A ground-state bootstrap for a spin-½ chain of period two with XXZ, XZ and Z terms

Each cell n ∈ ℤ has two spins ½, with Pauli matrices (Xₙ, Yₙ, Zₙ) and (X′ₙ, Y′ₙ, Z′ₙ), and

H = Σₙ [−XₙX′ₙZₙ₊₁ − 0.5 X′ₙZₙ₊₁ − Z′ₙ].

Without a trial state, bound ⟨XₙX′ₙZₙ₊₁⟩ and the energy per cell, e, in every translation-invariant ground state.

Bounds are rounded outwards (lower ones down, upper ones up). Widths and percentages come from the printed bounds.

A ground state is stationary and no local operator A can lower its energy, so ⟨[H, A]⟩ = 0 and ⟨A†[H, A]⟩ ≥ 0. For example,

[H, Xₙ] = 2i(−0.5X′ₙ₋₁Yₙ − Xₙ₋₁X′ₙ₋₁Yₙ),
[H, Zₙ] = 2i(YₙX′ₙZₙ₊₁),
[H, X′ₙ] = 2i(−Y′ₙ),
[H, Z′ₙ] = 2i(0.5Y′ₙZₙ₊₁ + XₙY′ₙZₙ₊₁).

A semidefinite program over locally translation-invariant density matrices on five spins (ordered 1, 1′, 2, …) gives only ⟨XₙX′ₙZₙ₊₁⟩ ≥ −0.708. Each line adds one equation, or the real part of one inequality, rescaled and with its strings translated to the origin. It was picked for its gain and brevity, from up to 12 violated ones tried at that step. Its value at the previous optimum and the program's new bound follow.
- A = 2Y₁X′₁ + iY₁Y′₁: ⟨5Z′₁ + 3X′₁Z₂ + 9X₁X′₁Z₂ − 2X′₁Z₂Z′₂ − 4X₁X′₁Z₂Z′₂⟩ ≥ 4 (was −6.36), and now ⟨XₙX′ₙZₙ₊₁⟩ ≥ −0.318.
- A = 2Y₁ + 2iZ₁ + Y₁Z′₁: ⟨5X′₁Z₂ − 13X₁X′₁Z₂ − 2X′₁Z₂Z′₂ − 4X₁X′₁Z₂Z′₂⟩ ≤ 0 (was 9.00), and now ⟨XₙX′ₙZₙ₊₁⟩ ≥ −0.063.
- A = X₁Y′₁Z₂: ⟨2Z′₁ + X₁Z′₁ − 2X₁X′₁Z₂ + X′₁Y₂Y′₂Z₃ + 2X₁X′₁Y₂Y′₂Z₃ − 2X₁Y′₁Y₂X′₂Z₃⟩ = 0 (was 2.16), and now ⟨XₙX′ₙZₙ₊₁⟩ ≥ −0.025.
- A = X′₁ + iY′₁ − iY₂: ⟨X₁ + 4Z′₁ + 2X′₁Z₂ + 2Y′₁Y₂ − 2Z′₁X₂ + 2X₁X₂ + 6X₁X′₁Z₂ − 4X₁Z′₁X₂ − 2X′₁Z₂X′₂Z₃⟩ ≥ 4 (was 0.56), and now ⟨XₙX′ₙZₙ₊₁⟩ ≥ 0.0001.

Starting afresh from ⟨XₙX′ₙZₙ₊₁⟩ ≤ 0.708:
- A = X′₁X₂ + 2iY′₁X₂: ⟨10Z′₁ + X′₁Z₂ + 2X₁X′₁Z₂⟩ ≥ 8 (was 1.41), and now ⟨XₙX′ₙZₙ₊₁⟩ ≤ 0.674.
- A = X₁Y′₁Z₂: ⟨2Z′₁ + X₁Z′₁ − 2X₁X′₁Z₂ + X′₁Y₂Y′₂Z₃ + 2X₁X′₁Y₂Y′₂Z₃ − 2X₁Y′₁Y₂X′₂Z₃⟩ = 0 (was −1.38), and now ⟨XₙX′ₙZₙ₊₁⟩ ≤ 0.605.
- A = Y₂ − 2iX′₁X₂ + 2Y′₁X₂: ⟨8X₁ − 18Z′₁ − 4X₁Z′₁ − 9X′₁Z₂ − 12X₁X′₁Z₂ + 4Y′₁Y₂X′₂Z₃⟩ ≤ −20 (was −18.35), and now ⟨XₙX′ₙZₙ₊₁⟩ ≤ 0.586.
- A = Y′₁Z₂Z′₂: ⟨Z′₁Z′₂ − 2X′₁Z₂Z′₂ + 2X₁Z′₁Z′₂ − Y′₁Z₂Y′₂Z₃⟩ = 0 (was 0.73), and now ⟨XₙX′ₙZₙ₊₁⟩ ≤ 0.580.

Starting afresh from e ≤ 1.625:
- A = 2X′₁Z₂ − Y′₁Y₂ + 2iY′₁Z₂: ⟨4X₁ − 9Z′₁ − 6X′₁Z₂ − 4Z′₁X₂ − 13X₁X′₁Z₂ + 4Z′₁X′₂Z₃ + 8Z′₁X₂X′₂Z₃⟩ ≤ −8 (was 31.97), and now e ≤ 0.373.
- A = X′₁ − 2X′₁X₂ − 2iY′₁X₂: ⟨4X₁ + 9Z′₁ + 2X′₁Z₂ − 4Z′₁X₂ + 4X₁X′₁Z₂⟩ ≥ 8 (was −9.74), and now e ≤ −0.760.
- A = X₁Y′₁Z₂: ⟨2Z′₁ + X₁Z′₁ − 2X₁X′₁Z₂ + X′₁Y₂Y′₂Z₃ + 2X₁X′₁Y₂Y′₂Z₃ − 2X₁Y′₁Y₂X′₂Z₃⟩ = 0 (was 2.04), and now e ≤ −0.805.

The state may be averaged over complex conjugation and over the Pauli strings that commute with H, which settles many equations. With the remaining ones that fit the window (for single strings A within it), and the inequalities of all A on k adjacent spins, the bounds are as follows. Widths are those of e, relative to the estimate |e| ≈ 1.61891 from the trial state below.

spins | k | equations | ⟨XₙX′ₙZₙ₊₁⟩ | e | width / |e| | time
3 | 1 | 0 | −0.001 to 0.795 | −1.687 to −0.999 | 42% | 0.07 s
4 | 1 | 0 | −0.001 to 0.795 | −1.687 to −0.999 | 42% | 0.08 s
5 | 3 | 10 | 0.532 to 0.567 | −1.621 to −1.567 | 3.3% | 0.3 s
6 | 3 | 12 | 0.534 to 0.565 | −1.621 to −1.583 | 2.3% | 0.6 s
7 | 4 | 104 | 0.5507 to 0.5568 (unconverged) | −1.6201 to −1.6164 (unconverged) | 0.23% | 15 s

A matrix-product state of bond dimension 16 has ⟨XₙX′ₙZₙ₊₁⟩ = 0.5535 and proves e ≤ −1.61891. On seven spins:

conditions | ⟨XₙX′ₙZₙ₊₁⟩
equations only | −0.627 to 0.627
equations, k = 1 | 0.374 to 0.568
equations, k = 2 | 0.442 to 0.562
equations, k = 3 | 0.544 to 0.559
equations, k = 4 | 0.5507 to 0.5568 (unconverged)
e ≤ −1.61891 only | 0.545 to 0.568
equations, k = 4, e ≤ −1.61891 | 0.5526 to 0.5569 (unconverged)

Without a trial state, the best bounds are 0.5507 ≤ ⟨XₙX′ₙZₙ₊₁⟩ ≤ 0.5568 and −1.6201 ≤ e ≤ −1.6164. They come from the first table's row for seven spins. The programs' certificates are not printed.